# Bounds from the two-particle reduced Hamiltonian: one C–C σ bond and one C–O σ bond of N-methylacetamide

N-methylacetamide (C₃H₇NO, SMILES CNC(C)=O, with its heavy atoms numbered from the left). Bond lengths in Å: C3–C4 1.52; C3–O 1.21. We keep 4 electrons in 4 localized RHF/6-31G orbitals, and freeze the other 36. Filled in the mean field: 1 = σ(C3–C4), 2 = σ(C3–O). Empty: 3 = σ*(C3–O), 4 = σ*(C3–C4).

H = Σ h_pq E_pq + ½ Σ (pq|rs) (E_pq E_rs − δ_qr E_ps), where E_pq = a†_p↑ a_q↑ + a†_p↓ a_q↓. It is defined by these rounded integrals, in units of 10 millihartree, with h_pq = h_qp and (pq|rs) = (qp|rs) = (rs|pq). Any others are zero.
h11 = −229, h22 = −292, h33 = −133, h44 = −134, h12 = −11, h13 = −5, h14 = −23, h23 = −5, h24 = −2, h34 = −7
(11|11) = 70, (11|22) = 41, (11|33) = 43, (11|44) = 63, (22|22) = 90, (22|33) = 77, (22|44) = 42, (33|33) = 72, (33|44) = 44, (44|44) = 62
(12|12) = 1, (13|13) = 2, (14|14) = 15, (23|23) = 18, (24|24) = 1, (34|34) = 2
(11|12) = 1, (11|13) = −2, (11|14) = 2, (11|23) = 8, (11|24) = 2, (11|34) = 1, (22|13) = 4, (22|14) = 11, (22|23) = −9, (22|24) = −2, (33|13) = 2, (33|14) = 11, (33|23) = −6, (33|24) = −1, (44|12) = 1, (44|13) = −1, (44|14) = 1, (44|23) = 7, (44|24) = 1
(12|13) = 1, (12|14) = 1, (12|23) = 1, (12|24) = 1, (12|34) = 1, (13|14) = 1, (13|23) = −1, (13|24) = 1, (13|34) = 2, (14|23) = 3, (14|34) = −1, (23|24) = 1, (23|34) = −1, (24|34) = 1

Proved bounds are rounded outwards, and the gaps between them come from the printed numbers. Means, estimates and other approximate numbers below are rounded one at a time, so a list of them can miss its exact total in the last digit, and one that shows as zero may just be small. The bounds and gains that are used to compare choices come from unrounded coefficients, so a proof with rounded ones can differ from them. Choices that are combined are tuned again together, so their gains do not simply add.

The aim is to bound the lowest energy E of 4 electrons from below, with a proof that diagonalizes only a two-particle matrix.

## A trial state

H is small enough to diagonalize numerically, so we use the ground state and its energy to choose a short trial state, allowing up to nine configurations and 36 determinants in all. For an upper bound, mix these configurations, where |2200⟩ means a†_1↑ a†_1↓ a†_2↑ a†_2↓ acting on the vacuum, and so on:
φ1 = |2200⟩
φ2 = |0202⟩
φ3 = |2020⟩
The determinant |2200⟩ has the energy −2·229 − 2·292 + 70 + 90 + 4·41 − 2·1 = −720. By the Slater–Condon rules, the lower triangle of ⟨φi|H + 720|φj⟩ is
φ1: 0
φ2: 15, 186
φ3: 18, 0, 306
Take ψ = 50 φ1 − 4 φ2 − 3 φ3. Then ⟨ψ|H + 720|ψ⟩ = −5670 and ⟨ψ|ψ⟩ = 2525, so E ≤ −720 − 5670/2525 ≤ −722.24.

## Putting every pair in the lowest pair state

Each of N particles belongs to N − 1 pairs, so H is the sum over all pairs of M/(N − 1), where M = h(1) + h(2) + (N − 1) v(1, 2) is Coleman's reduced Hamiltonian for two particles, and v is the repulsion. If M's lowest eigenvalue is m, then M − m is a sum of projectors on pair states, each of which contributes the square of an operator that removes a pair. There are N(N − 1)/2 pairs, so E ≥ N m/2.

Write s12 for the singlet pair state of orbitals 1 and 2, t12 for their triplets, and so on. The diagonal of M is 2 h_pp + (N − 1)(pp|pp) for s_pp, and h_pp + h_qq + (N − 1)((pp|qq) ± (pq|pq)) for s_pq and t_pq. All eigenvalues below include the off-diagonal elements too, and were bounded in exact arithmetic.

With N = 4 electrons, the diagonal is
s11 −248, s12 −395, s13 −227, s14 −129, s22 −314, s23 −140, s24 −297, s33 −50, s34 −129, s44 −82
t12 −401, t13 −239, t14 −219, t23 −248, t24 −303, t34 −141
Its lowest singlet and triplet eigenvalues are at least −402.87 and −403.17, so E ≥ −2·403.17 = −806.34.

The same can be done with the 4 holes. The completely filled state has the energy −120. Holes repel each other as electrons do, and their one-particle matrix is minus the Fock matrix of that state, h′_pq = −h_pq − Σ_r (2 (pq|rr) − (pr|rq)):
h′11 = −117, h′22 = −98, h′33 = −245, h′44 = −208, h′12 = 7, h′13 = −1, h′14 = −21, h′23 = −8, h′24 = 1, h′34 = 7

With N = 4 holes, the diagonal is
s11 −24, s12 −89, s13 −227, s14 −91, s22 74, s23 −58, s24 −177, s33 −274, s34 −315, s44 −230
t12 −95, t13 −239, t14 −181, t23 −166, t24 −183, t34 −327
Its lowest singlet and triplet eigenvalues are at least −323.06 and −328.15, so E ≥ −120 − 2·328.15 = −776.3.

Holes do better, so go on with holes. The bound is still about 54.1 below the upper bound.

## Limits on how the pairs can be distributed

From now on let s12 and t12 also stand for the mean numbers of hole pairs in those states, and n1 for the mean number of holes in orbital 1. Counting pairs gives 3 n1 = 2 s11 + Σ_q (s1q + t1q), over q ≠ 1. The bound lets all 6 pairs sit in one state, which fermions can't do. None of these quantities can be negative:
- 3 − Σ s, summed over all singlet states, which is half the excess of the total spin squared over its least value.
- 1 − n_p + s_pp, 2 − n_p − n_q + 2 s_pq and 6 − 3 n_p − 3 n_q + 2 t_pq, from squaring the operators that add a pair of holes (the D condition).
- n_p − 2 s_pp, n_p + s_pq − t_pq and 3 n_p − 3 s_pq − t_pq, from squaring the operators that flip a spin in p, or move a particle from p to q without or with a spin matrix (the G condition).
Subtracting any positive multiples of them from H only lowers it, and changes only the diagonal of M and a constant. Subtracting x s_pq or x t_pq lowers that element by 3x, and subtracting x n_p lowers each element by x for each of its particles in p.

Optimizing all 45 quantities together shows that they could raise the bound to about −738.73 (computed, not proved), and we look for a short proof that comes close to that. We add a few quantities at a time, and stop when the rest would close little of the gap to the upper bound.

## Round 1

The bound so far would be reached by about these numbers of pairs, after sharing out any under 0.1 among the rest:
t34 = 6
They imply n ≈ (0.00, 0.00, 2.00, 2.00), against (0.01, 0.01, 1.99, 1.99) in ψ. By itself a quantity can help only if it is negative for these numbers, and it can be used most heavily if it is nearly zero in ψ. Each table has a selection of the quantities not yet subtracted. Of those that are clearly negative, it has up to seven that are most negative compared with their effect on M, and any with Σ s. Of those that are clearly positive, it has the one that is smallest in ψ. The last column is what each quantity would add alone, with the best multiples (computed, not proved).

| quantity | for these numbers | in ψ | gain |
| --- | --- | --- | --- |
| 3 − Σ s | 3.00 | 0.00 | 0.0 |
| 1 − n3 + s33 | −1.00 | 0.00 | 16.3 |
| 1 − n4 + s44 | −1.00 | 0.01 | 31.9 |
| 2 − n3 − n4 + 2 s34 | −2.00 | 0.00 | 1.8 |
| n3 + s34 − t34 | −4.00 | 0.01 | 3.5 |
| n4 + s34 − t34 | −4.00 | 0.01 | 3.5 |

Optimizing these together, and leaving out those that add little, leads us to subtract
2.1(3 − Σ s) + 42.7(1 − n4 + s44)

This leaves the constant 49 to pay, and the diagonal of M becomes
s11 −17.7, s12 −82.7, s13 −220.7, s14 −42, s22 80.3, s23 −51.7, s24 −128, s33 −267.7, s34 −266, s44 −266.4
t12 −95, t13 −239, t14 −138.3, t23 −166, t24 −140.3, t34 −284.3
Its lowest singlet and triplet eigenvalues are at least −285.71 and −285.75, so E ≥ −120 − 2·285.75 − 49 = −740.5.

## Where the slack is

As we saw, all the quantities together give about −738.73. They only change the diagonal of M. The full D, Q and G conditions, whose squares also mix different orbitals, would give about −722.47 with the same limit on the spin (both computed, not proved).

The lower bound is at most 18.26 below the upper bound. Evaluating each nonnegative part in ψ shows where that slack lies.

| part | slack |
| --- | --- |
| 2.1(3 − Σ s) | 0.00 |
| 42.7(1 − n4 + s44) | 0.27 |
| the pairs above the lowest eigenvalue of M | 17.98 |
| rounding of the total and of the rows above | 0.01 |

## Result

So −740.50 ≤ E ≤ −722.24 is proved for this Hamiltonian. The window is 18.26 wide (about 183 millihartree). Diagonalizing in floating point gives E ≈ −722.42, which isn't part of the proof.

# The same method for one C–C σ bond and one C–O σ bond of N-methylacetamide with its C3–O bond stretched to 1.70 Å

N-methylacetamide (C₃H₇NO, SMILES CNC(C)=O, with its heavy atoms numbered from the left), with its C3–O bond stretched from 1.21 to 1.70 Å. Bond lengths in Å: C3–C4 1.52. We keep 4 electrons in 4 localized RHF/6-31G orbitals, and freeze the other 36. Filled in the mean field: 1 = σ(C3–C4), 2 = σ(C3–O). Empty: 3 = σ*(C3–O), 4 = σ*(C3–C4).

H = Σ h_pq E_pq + ½ Σ (pq|rs) (E_pq E_rs − δ_qr E_ps), where E_pq = a†_p↑ a_q↑ + a†_p↓ a_q↓. It is defined by these rounded integrals, in units of 10 millihartree, with h_pq = h_qp and (pq|rs) = (qp|rs) = (rs|pq). Any others are zero.
h11 = −225, h22 = −201, h33 = −132, h44 = −129, h12 = −13, h13 = −1, h14 = −20, h23 = −22, h24 = −3, h34 = −4
(11|11) = 70, (11|22) = 39, (11|33) = 34, (11|44) = 63, (22|22) = 63, (22|33) = 59, (22|44) = 39, (33|33) = 66, (33|44) = 35, (44|44) = 62
(12|12) = 2, (13|13) = 1, (14|14) = 15, (23|23) = 18, (24|24) = 2, (34|34) = 2
(11|12) = 2, (11|13) = −2, (11|14) = 2, (11|23) = 10, (11|24) = 3, (11|34) = 1, (22|12) = 1, (22|13) = 3, (22|14) = 10, (22|23) = 3, (22|24) = −1, (22|34) = −1, (33|13) = 3, (33|14) = 8, (33|23) = −8, (33|24) = −1, (33|34) = −1, (44|12) = 1, (44|13) = −2, (44|14) = 1, (44|23) = 10, (44|24) = 2
(12|13) = 1, (12|14) = 1, (12|23) = 2, (12|24) = 1, (12|34) = 1, (13|14) = 1, (13|23) = −1, (13|24) = 1, (13|34) = 1, (14|23) = 4, (14|24) = −1, (14|34) = −2, (23|34) = −1, (24|34) = 2

The aim is to bound the lowest energy E of 4 electrons from below, with a proof that diagonalizes only a two-particle matrix.

## A trial state

H is small enough to diagonalize numerically, so we use the ground state and its energy to choose a short trial state, allowing up to nine configurations and 36 determinants in all. For an upper bound, mix these configurations, where |↑↓20⟩ means a†_1↑ a†_2↓ a†_3↑ a†_3↓ acting on the vacuum, and so on:
φ1 = |2200⟩
φ2 = |2020⟩
φ3 = |0202⟩
φ4 = |↑↑↓↓⟩ − 2|↑↓↑↓⟩ + |↑↓↓↑⟩ + |↓↑↑↓⟩ − 2|↓↑↓↑⟩ + |↓↓↑↑⟩
φ5 = |↑↓20⟩ − |↓↑20⟩
φ6 = |2↑↓0⟩ − |2↓↑0⟩
The determinant |2200⟩ has the energy −2·225 − 2·201 + 70 + 63 + 4·39 − 2·2 = −567. By the Slater–Condon rules, the lower triangle of ⟨φi|H + 567|φj⟩ is
φ1: 0
φ2: 18, 123
φ3: 15, 0, 184
φ4: 24, 18, 18, 1974
φ5: 2, −20, 0, 30, 302
φ6: 0, −22, 0, −6, 2, 148
Take ψ = 100 φ1 − 15 φ2 − 8 φ3 − φ4 − φ5 − 2 φ6. Then ⟨ψ|H + 567|ψ⟩ = −41929 and ⟨ψ|ψ⟩ = 10311, so E ≤ −567 − 41929/10311 ≤ −571.06.

## Putting every pair in the lowest pair state

All eigenvalues below include the off-diagonal elements too, and were bounded in exact arithmetic.

With N = 4 electrons, the diagonal is
s11 −240, s12 −303, s13 −252, s14 −120, s22 −213, s23 −102, s24 −207, s33 −66, s34 −150, s44 −72
t12 −315, t13 −258, t14 −210, t23 −210, t24 −219, t34 −162
Its lowest singlet and triplet eigenvalues are at least −312.07 and −316.43, so E ≥ −2·316.43 = −632.86.

The same can be done with the 4 holes. The completely filled state has the energy −117. Holes repel each other as electrons do, and their one-particle matrix is minus the Fock matrix of that state, h′_pq = −h_pq − Σ_r (2 (pq|rr) − (pr|rq)):
h′11 = −99, h′22 = −114, h′33 = −169, h′44 = −188, h′12 = 6, h′13 = −2, h′14 = −17, h′23 = −10, h′24 = −2, h′34 = 6

With N = 4 holes, the diagonal is
s11 12, s12 −90, s13 −163, s14 −53, s22 −39, s23 −52, s24 −179, s33 −140, s34 −246, s44 −190
t12 −102, t13 −169, t14 −143, t23 −160, t24 −191, t34 −258
Its lowest singlet and triplet eigenvalues are at least −257.85 and −261.29, so E ≥ −117 − 2·261.29 = −639.58.

Electrons do better, so go on with electrons. The bound is still about 61.8 below the upper bound.

## Limits on how the pairs can be distributed

From now on let s12 and t12 also stand for the mean numbers of electron pairs in those states, and n1 for the mean number of electrons in orbital 1. Counting pairs gives 3 n1 = 2 s11 + Σ_q (s1q + t1q), over q ≠ 1. None of these quantities can be negative:
- 3 − Σ s, summed over all singlet states, which is half the excess of the total spin squared over its least value.
- 1 − n_p + s_pp, 2 − n_p − n_q + 2 s_pq and 6 − 3 n_p − 3 n_q + 2 t_pq, from squaring the operators that add a pair of electrons (the Q condition).
- n_p − 2 s_pp, n_p + s_pq − t_pq and 3 n_p − 3 s_pq − t_pq, from squaring the operators that flip a spin in p, or move a particle from p to q without or with a spin matrix (the G condition).
Subtracting x s_pq or x t_pq lowers that element by 3x, and subtracting x n_p lowers each element by x for each of its particles in p.

Optimizing all 45 quantities together shows that they could raise the bound to about −591.18 (computed, not proved), and we look for a short proof that comes close to that.

## Round 1

The bound so far would be reached by about these numbers of pairs, after sharing out any under 0.1 among the rest:
t12 = 6
They imply n ≈ (2.00, 2.00, 0.00, 0.00), against (1.99, 1.95, 0.05, 0.01) in ψ. The last column is what each quantity would add alone, with the best multiples (computed, not proved).

| quantity | for these numbers | in ψ | gain |
| --- | --- | --- | --- |
| 3 − Σ s | 3.00 | 0.00 | 0.0 |
| 1 − n1 + s11 | −1.00 | 0.01 | 25.8 |
| 1 − n2 + s22 | −1.00 | 0.02 | 27.2 |
| 2 − n1 − n2 + 2 s12 | −2.00 | 0.00 | 1.5 |
| n1 + s12 − t12 | −4.00 | 0.05 | 3.0 |
| n2 + s12 − t12 | −4.00 | 0.01 | 3.0 |

Optimizing these together, and leaving out those that add little, leads us to subtract
3.3(3 − Σ s) + 18.3(1 − n1 + s11) + 34(1 − n2 + s22)

This leaves the constant 62.2 to pay, and the diagonal of M becomes
s11 −248.4, s12 −240.8, s13 −223.8, s14 −91.8, s22 −237.1, s23 −58.1, s24 −163.1, s33 −56.1, s34 −140.1, s44 −62.1
t12 −262.7, t13 −239.7, t14 −191.7, t23 −176, t24 −185, t34 −162
Its lowest singlet and triplet eigenvalues are at least −264.95 and −264.92, so E ≥ −2·264.95 − 62.2 = −592.1.

## Where the slack is

As we saw, all the quantities together give about −591.18. They only change the diagonal of M. The full D, Q and G conditions, whose squares also mix different orbitals, would give about −571.35 with the same limit on the spin (both computed, not proved).

The lower bound is at most 21.04 below the upper bound.

| part | slack |
| --- | --- |
| 3.3(3 − Σ s) | 0.00 |
| 18.3(1 − n1 + s11) | 0.11 |
| 34(1 − n2 + s22) | 0.74 |
| the pairs above the lowest eigenvalue of M | 20.18 |
| rounding of the total and of the rows above | 0.01 |

## Result

So −592.10 ≤ E ≤ −571.06 is proved for this Hamiltonian. The window is 21.04 wide (about 210 millihartree). Diagonalizing in floating point gives E ≈ −571.26, which isn't part of the proof.

# The same method for 4 electrons in 4 orbitals of N-methylacetamide with its C3–O bond stretched to 2.45 Å

N-methylacetamide (C₃H₇NO, SMILES CNC(C)=O, with its heavy atoms numbered from the left), with its C3–O bond stretched from 1.21 to 2.45 Å. Bond lengths in Å: C3–C4 1.52. We keep 4 electrons in 4 localized RHF/6-31G orbitals, and freeze the other 36. Filled in the mean field: 1 = σ(C3–C4), 2 = sp(C3). Empty: 3 = p(O), 4 = σ*(C3–C4).

H = Σ h_pq E_pq + ½ Σ (pq|rs) (E_pq E_rs − δ_qr E_ps), where E_pq = a†_p↑ a_q↑ + a†_p↓ a_q↓. It is defined by these rounded integrals, in units of 10 millihartree, with h_pq = h_qp and (pq|rs) = (qp|rs) = (rs|pq). Any others are zero.
h11 = −224, h22 = −184, h33 = −91, h44 = −131, h12 = −16, h13 = −3, h14 = −20, h23 = 24, h24 = −5, h34 = 1
(11|11) = 69, (11|22) = 40, (11|33) = 22, (11|44) = 63, (22|22) = 60, (22|33) = 35, (22|44) = 42, (33|33) = 73, (33|44) = 22, (44|44) = 62
(12|12) = 2, (13|13) = 1, (14|14) = 15, (23|23) = 7, (24|24) = 3
(11|12) = 2, (11|13) = 2, (11|14) = 1, (11|23) = −7, (11|24) = 4, (11|34) = −1, (22|12) = 2, (22|14) = 10, (22|23) = −9, (22|24) = −1, (22|34) = 1, (33|13) = −3, (33|14) = 3, (33|23) = 11, (33|24) = −1, (33|34) = 1, (44|12) = 1, (44|13) = 2, (44|14) = 1, (44|23) = −8, (44|24) = 3
(12|14) = 1, (12|23) = −1, (12|24) = 2, (12|34) = −1, (13|23) = −1, (14|23) = −3, (14|24) = −1, (14|34) = 1, (24|34) = −1

The aim is to bound the lowest energy E of 4 electrons from below, with a proof that diagonalizes only a two-particle matrix.

## A trial state

H is small enough to diagonalize numerically, so we use the ground state and its energy to choose a short trial state, allowing up to nine configurations and 36 determinants in all. For an upper bound, mix these configurations, where |2200⟩ means a†_1↑ a†_1↓ a†_2↑ a†_2↓ acting on the vacuum, and so on:
φ1 = |2200⟩
φ2 = |0202⟩
φ3 = |2020⟩
φ4 = |↑↑↓↓⟩ − |↑↓↑↓⟩ − |↓↑↓↑⟩ + |↓↓↑↑⟩
φ5 = |2002⟩
The determinant |2200⟩ has the energy −2·224 − 2·184 + 69 + 60 + 4·40 − 2·2 = −531. By the Slater–Condon rules, the lower triangle of ⟨φi|H + 531|φj⟩ is
φ1: 0
φ2: 15, 185
φ3: 7, 0, 129
φ4: −12, −10, −10, 576
φ5: 3, 2, 0, 2, 174
Take ψ = 50 φ1 − 4 φ2 − 3 φ3 + φ4 − φ5. Then ⟨ψ|H + 531|ψ⟩ = −4577 and ⟨ψ|ψ⟩ = 2530, so E ≤ −531 − 4577/2530 ≤ −532.80.

## Putting every pair in the lowest pair state

All eigenvalues below include the off-diagonal elements too, and were bounded in exact arithmetic.

With N = 4 electrons, the diagonal is
s11 −241, s12 −282, s13 −246, s14 −121, s22 −188, s23 −149, s24 −180, s33 37, s34 −156, s44 −76
t12 −294, t13 −252, t14 −211, t23 −191, t24 −198, t34 −156
Its lowest singlet and triplet eigenvalues are at least −291.75 and −295.09, so E ≥ −2·295.09 = −590.18.

The same can be done with the 4 holes. The completely filled state has the energy −156. Holes repel each other as electrons do, and their one-particle matrix is minus the Fock matrix of that state, h′_pq = −h_pq − Σ_r (2 (pq|rr) − (pr|rq)):
h′11 = −77, h′22 = −98, h′33 = −132, h′44 = −167, h′12 = 8, h′14 = −6, h′23 = 3, h′24 = −2, h′34 = −2

With N = 4 holes, the diagonal is
s11 53, s12 −49, s13 −140, s14 −10, s22 −16, s23 −104, s24 −130, s33 −45, s34 −233, s44 −148
t12 −61, t13 −146, t14 −100, t23 −146, t24 −148, t34 −233
Its lowest singlet and triplet eigenvalues are at least −239.13 and −237.38, so E ≥ −156 − 2·239.13 = −634.26.

Electrons do better, so go on with electrons. The bound is still about 57.4 below the upper bound.

## Limits on how the pairs can be distributed

From now on let s12 and t12 also stand for the mean numbers of electron pairs in those states, and n1 for the mean number of electrons in orbital 1. Counting pairs gives 3 n1 = 2 s11 + Σ_q (s1q + t1q), over q ≠ 1. None of these quantities can be negative:
- 3 − Σ s, summed over all singlet states, which is half the excess of the total spin squared over its least value.
- 1 − n_p + s_pp, 2 − n_p − n_q + 2 s_pq and 6 − 3 n_p − 3 n_q + 2 t_pq, from squaring the operators that add a pair of electrons (the Q condition).
- n_p − 2 s_pp, n_p + s_pq − t_pq and 3 n_p − 3 s_pq − t_pq, from squaring the operators that flip a spin in p, or move a particle from p to q without or with a spin matrix (the G condition).
Subtracting x s_pq or x t_pq lowers that element by 3x, and subtracting x n_p lowers each element by x for each of its particles in p.

Optimizing all 45 quantities together shows that they could raise the bound to about −553.25 (computed, not proved), and we look for a short proof that comes close to that.

## Round 1

The bound so far would be reached by about these numbers of pairs, after sharing out any under 0.1 among the rest:
t12 = 6
They imply n ≈ (2.00, 2.00, 0.00, 0.00), against (1.99, 1.99, 0.01, 0.02) in ψ. The last column is what each quantity would add alone, with the best multiples (computed, not proved).

| quantity | for these numbers | in ψ | gain |
| --- | --- | --- | --- |
| 3 − Σ s | 3.00 | 0.00 | 0.0 |
| 1 − n1 + s11 | −1.00 | 0.01 | 10.3 |
| 1 − n2 + s22 | −1.00 | 0.00 | 22.3 |
| 2 − n1 − n2 + 2 s12 | −2.00 | 0.00 | 1.2 |
| n1 + s12 − t12 | −4.00 | 0.01 | 2.3 |
| n2 + s12 − t12 | −4.00 | 0.01 | 2.4 |

Optimizing these together, and leaving out those that add little, leads us to subtract
2.2(3 − Σ s) + 38.9(1 − n2 + s22)

This leaves the constant 45.5 to pay, and the diagonal of M becomes
s11 −234.4, s12 −236.5, s13 −239.4, s14 −114.4, s22 −220.3, s23 −103.5, s24 −134.5, s33 43.6, s34 −149.4, s44 −69.4
t12 −255.1, t13 −252, t14 −211, t23 −152.1, t24 −159.1, t34 −156
Its lowest singlet and triplet eigenvalues are at least −258.28 and −258.29, so E ≥ −2·258.29 − 45.5 = −562.08.

## Round 2

The bound so far would be reached by about these numbers of pairs, after sharing out any under 0.1 among the rest:
s11 = 1.58, s12 = 1.15, s13 = 0.23, t12 = 1.9, t13 = 1.14
They imply n ≈ (2.53, 1.02, 0.46, 0.00).

| quantity | for these numbers | in ψ | gain |
| --- | --- | --- | --- |
| n1 − 2 s11 | −0.63 | 0.00 | 0.4 |
| 2 − n1 − n2 + 2 s12 | 0.76 | 0.00 | 0.0 |
| 6 − 3 n1 − 3 n2 + 2 t12 | −0.83 | 0.00 | 0.7 |
| 3 n2 − 3 s12 − t12 | −2.30 | 0.04 | 4.2 |
| 2 − n1 − n3 + 2 s13 | −0.52 | 0.01 | 0.2 |
| n3 + s13 − t13 | −0.45 | 0.00 | 0.3 |
| 2 − n1 − n4 + 2 s14 | −0.53 | 0.00 | 3.4 |
| 6 − 3 n1 − 3 n4 + 2 t14 | −1.58 | 0.00 | 3.4 |

Optimizing these together with the ones subtracted earlier, and leaving out those that add little, leads us to subtract, in all,
32.3(1 − n2 + s22) + 2.8(2 − n1 − n2 + 2 s12) + 4.9(3 n2 − 3 s12 − t12)

This leaves the constant 37.9 to pay, and the diagonal of M becomes
s11 −235.4, s12 −231.5, s13 −243.2, s14 −118.2, s22 −244.1, s23 −128.6, s24 −159.6, s33 37, s34 −156, s44 −76
t12 −256.1, t13 −249.2, t14 −208.2, t23 −170.6, t24 −177.6, t34 −156
Its lowest singlet and triplet eigenvalues are at least −258.41 and −258.43, so E ≥ −2·258.43 − 37.9 = −554.76.

## Where the slack is

As we saw, all the quantities together give about −553.25. They only change the diagonal of M. The full D, Q and G conditions, whose squares also mix different orbitals, would give about −533.05 with the same limit on the spin (both computed, not proved).

The lower bound is at most 21.96 below the upper bound.

| part | slack |
| --- | --- |
| 32.3(1 − n2 + s22) | 0.13 |
| 2.8(2 − n1 − n2 + 2 s12) | 0.00 |
| 4.9(3 n2 − 3 s12 − t12) | 0.20 |
| the pairs above the lowest eigenvalue of M | 21.62 |
| rounding of the total and of the rows above | 0.01 |

## Result

So −554.76 ≤ E ≤ −532.80 is proved for this Hamiltonian. The window is 21.96 wide (about 220 millihartree). Diagonalizing in floating point gives E ≈ −532.99, which isn't part of the proof.